Testing ten moments of five fermion modes

The c are fermion operators, and n = c†c. Does any state have these means?
  (a) ⟨n₁n₄⟩ = 0.42, ⟨n₂n₄⟩ = 0.16, ⟨n₃n₅⟩ = 0.1, ⟨n₄n₅⟩ = 0.4, ⟨n₄c†₁c₂⟩ = 0.16, ⟨n₄c†₁c₅⟩ = 0.08, ⟨n₄c†₂c₅⟩ = −0.16, ⟨n₅c†₃c₄⟩ = 0, ⟨c†₁c†₄c₅c₃⟩ = 0.18, ⟨c†₂c†₄c₅c₃⟩ = 0.04
  (b) ⟨n₁n₄⟩ = 0.4, ⟨n₂n₄⟩ = 0.45, ⟨n₃n₅⟩ = 0.15, ⟨n₄n₅⟩ = 0.45, ⟨n₄c†₁c₂⟩ = 0.2, ⟨n₄c†₁c₅⟩ = −0.2, ⟨n₄c†₂c₅⟩ = 0.25, ⟨n₅c†₃c₄⟩ = 0, ⟨c†₁c†₄c₅c₃⟩ = −0.2, ⟨c†₂c†₄c₅c₃⟩ = −0.1
  (c) ⟨n₁n₄⟩ = 0.3, ⟨n₂n₄⟩ = 0.45, ⟨n₃n₅⟩ = 0.2, ⟨n₄n₅⟩ = 0.1, ⟨n₄c†₁c₂⟩ = −0.1, ⟨n₄c†₁c₅⟩ = −0.1, ⟨n₄c†₂c₅⟩ = −0.1, ⟨n₅c†₃c₄⟩ = −0.1, ⟨c†₁c†₄c₅c₃⟩ = −0.2, ⟨c†₂c†₄c₅c₃⟩ = 0.3
  (d) ⟨n₁n₄⟩ = 0.52, ⟨n₂n₄⟩ = 0.4, ⟨n₃n₅⟩ = 0.26, ⟨n₄n₅⟩ = 0.32, ⟨n₄c†₁c₂⟩ = 0.08, ⟨n₄c†₁c₅⟩ = 0.3, ⟨n₄c†₂c₅⟩ = 0.14, ⟨n₅c†₃c₄⟩ = 0.16, ⟨c†₁c†₄c₅c₃⟩ = −0.12, ⟨c†₂c†₄c₅c₃⟩ = 0.28

(a) For A = x₁·c₄c₁ + x₂·c₄c₂ + x₃·c₅c₃ + x₄·c₅c₄ with real x, every state has ⟨A†A⟩ = xᵀMx ≥ 0 (the D condition). Here Mᵢⱼ is the real part of ⟨Oᵢ†Oⱼ⟩, for the operators O in A. The given means are real, so the adjoint of each operator has the same mean:
  M₁₁ = ⟨n₁n₄⟩; M₁₂ = ⟨n₄c†₁c₂⟩; M₁₃ = ⟨c†₁c†₄c₅c₃⟩; M₁₄ = −⟨n₄c†₁c₅⟩
  M₂₂ = ⟨n₂n₄⟩; M₂₃ = ⟨c†₂c†₄c₅c₃⟩; M₂₄ = −⟨n₄c†₂c₅⟩
  M₃₃ = ⟨n₃n₅⟩; M₃₄ = ⟨n₅c†₃c₄⟩
  M₄₄ = ⟨n₄n₅⟩
With the given numbers, M = [[0.42, 0.16, 0.18, −0.08], [0.16, 0.16, 0.04, 0.16], [0.18, 0.04, 0.1, 0], [−0.08, 0.16, 0, 0.4]]. No principal 2 × 2 minor is negative. Completing squares,
  50xᵀMx = (1/5)(9x₁ + 2x₂ + 5x₃)² + (4/5)(−x₁ + 2x₂ + 5x₄)² + (2x₁ + 3x₂)² − 5x₂².

The squared forms are independent, so a negative coefficient makes xᵀMx negative for some x, and no state has these means. For example, A = c₄c₁ − 2c₄c₂ − c₅c₃ + c₅c₄ demands ⟨n₁n₄⟩ + 4⟨n₂n₄⟩ + ⟨n₃n₅⟩ + ⟨n₄n₅⟩ − 4⟨n₄c†₁c₂⟩ − 2⟨n₄c†₁c₅⟩ + 4⟨n₄c†₂c₅⟩ − 2⟨n₅c†₃c₄⟩ − 2⟨c†₁c†₄c₅c₃⟩ + 4⟨c†₂c†₄c₅c₃⟩ ≥ 0, but 0.42 + 4·0.16 + 0.1 + 0.4 − 4·0.16 − 2·0.08 + 4·(−0.16) − 2·0.18 + 4·0.04 = −0.08.

(b) With the given numbers, M = [[0.4, 0.2, −0.2, 0.2], [0.2, 0.45, −0.1, −0.25], [−0.2, −0.1, 0.15, 0], [0.2, −0.25, 0, 0.45]]. Completing squares,
  20xᵀMx = (1/3)(−4x₁ − 2x₂ + 3x₃)² + (2/3)(2x₁ + x₂ + 3x₄)² + 7(x₂ − x₄)² − 4x₄².

No state has these means: A = c₄c₁ − c₄c₂ + c₅c₃ − c₅c₄ demands ⟨n₁n₄⟩ + ⟨n₂n₄⟩ + ⟨n₃n₅⟩ + ⟨n₄n₅⟩ − 2⟨n₄c†₁c₂⟩ + 2⟨n₄c†₁c₅⟩ − 2⟨n₄c†₂c₅⟩ − 2⟨n₅c†₃c₄⟩ + 2⟨c†₁c†₄c₅c₃⟩ − 2⟨c†₂c†₄c₅c₃⟩ ≥ 0, but 0.4 + 0.45 + 0.15 + 0.45 − 2·0.2 + 2·(−0.2) − 2·0.25 + 2·(−0.2) − 2·(−0.1) = −0.05.

(c) With the given numbers, M = [[0.3, −0.1, −0.2, 0.1], [−0.1, 0.45, 0.3, 0.1], [−0.2, 0.3, 0.2, −0.1], [0.1, 0.1, −0.1, 0.1]]. Completing squares,
  20xᵀMx = 2(x₁ + x₂ − x₃ + x₄)² + 2(−x₁ + 4x₂ + x₃)² + 2(x₁ + 2x₂)² − 33x₂².

No state has these means: A = c₄c₂ − c₅c₃ − c₅c₄ demands ⟨n₂n₄⟩ + ⟨n₃n₅⟩ + ⟨n₄n₅⟩ + 2⟨n₄c†₂c₅⟩ + 2⟨n₅c†₃c₄⟩ − 2⟨c†₂c†₄c₅c₃⟩ ≥ 0, but 0.45 + 0.2 + 0.1 + 2·(−0.1) + 2·(−0.1) − 2·0.3 = −0.25.

(d) With the given numbers, M = [[0.52, 0.08, −0.12, −0.3], [0.08, 0.4, 0.28, −0.14], [−0.12, 0.28, 0.26, 0.16], [−0.3, −0.14, 0.16, 0.32]]. Completing squares,
  50xᵀMx = (1/13)(−6x₁ + 14x₂ + 13x₃ + 8x₄)² + (1/832)(136x₁ + 64x₂ − 203x₄)² + (1/64)(8x₁ + 175x₄)² − (16543/32)x₄².

No state has these means: A = c₄c₂ − c₅c₃ + c₅c₄ demands ⟨n₂n₄⟩ + ⟨n₃n₅⟩ + ⟨n₄n₅⟩ − 2⟨n₄c†₂c₅⟩ − 2⟨n₅c†₃c₄⟩ − 2⟨c†₂c†₄c₅c₃⟩ ≥ 0, but 0.4 + 0.26 + 0.32 − 2·0.14 − 2·0.16 − 2·0.28 = −0.18.